The critical coupling of a confined well on the line

A particle on the line is kept in |x| < 1, with ∂ψ/∂n = −2ψ at |x| = 1. It has H = p² − λv, with ħ = 1 and v = (1 − 2x²)². Enclose the coupling λ₁ above which it has a negative level.

Bounds are rounded outwards (lower ones down, upper ones up), and β is rounded up. Gaps and percentages come from the rounded numbers as printed.

The lowest state f is even, so work on 0 < x < 1. The wall sets f′(1) = −2f(1). Let G invert f ↦ −f″; here Gxⁿ = ((n + 4)/2 − xⁿ⁺²)/((n + 1)(n + 2)). Then 1/λ₁ is the top eigenvalue of the positive Birman–Schwinger operator K = Gv. The trace of K is (Gv)(0) = 1 − 1 + 8/15 = 8/15, so λ₁ ≥ 15/8 = 1.875.

For f > 0 and g = Kf, −g″ = vf, so Barta's inequality and the Rayleigh quotient of g give inf f/g ≤ λ₁ ≤ ∫vfg/∫vg². Integrals use ∫xⁿ = 1/(n + 1) with the weight.

With f = 1, vf = 1 − 4x² + 4x⁴ and g = (1/30)h, where h = 16 − 15x² + 10x⁴ − 4x⁶.
  (16 − 15x² + 10x⁴ − 4x⁶)(f/g − 15/8) = 225x²/8 − 75x⁴/4 + 15x⁶/2 = (25/8)x²(x² − 3)² + 35x⁶/8 ≥ 0
  ∫vfh = 16 − 79/3 + 134/5 − 104/7 + 56/9 − 16/11 = 22097/3465
  ∫vh² = 256 − 1504/3 + 3489/5 − 4528/7 + 4112/9 − 2672/11 + 1216/13 − 128/5 + 64/17 = 69908593/765765
So λ₁ ≥ 15/8 = 1.875 and λ₁ ≤ 30·(22097/3465)/(69908593/765765) < 2.0957.

By the trace, K's other eigenvalues are at most 8/15 − 69908593/146503110 ≤ 0.057 = β. This f has ∫vf² = 1 − 4/3 + 4/5 = 7/15, and Temple's inequality for K gives λ₁ ≥ (∫vfg − β∫vf²)/(∫vg² − β∫vfg) = (22097/103950 − 0.057·(7/15))/(69908593/689188500 − 0.057·(22097/103950)) > 2.0821.

So 2.0821 ≤ λ₁ ≤ 2.0957, a gap of 0.65% of λ₁ itself. Numerically (uncertified) λ₁ ≈ 2.08975. On the same scale the lower bounds 1.8750, 1.8750 and 2.0821 miss it by 10%, 10% and 0.37%, and the upper by 0.28%.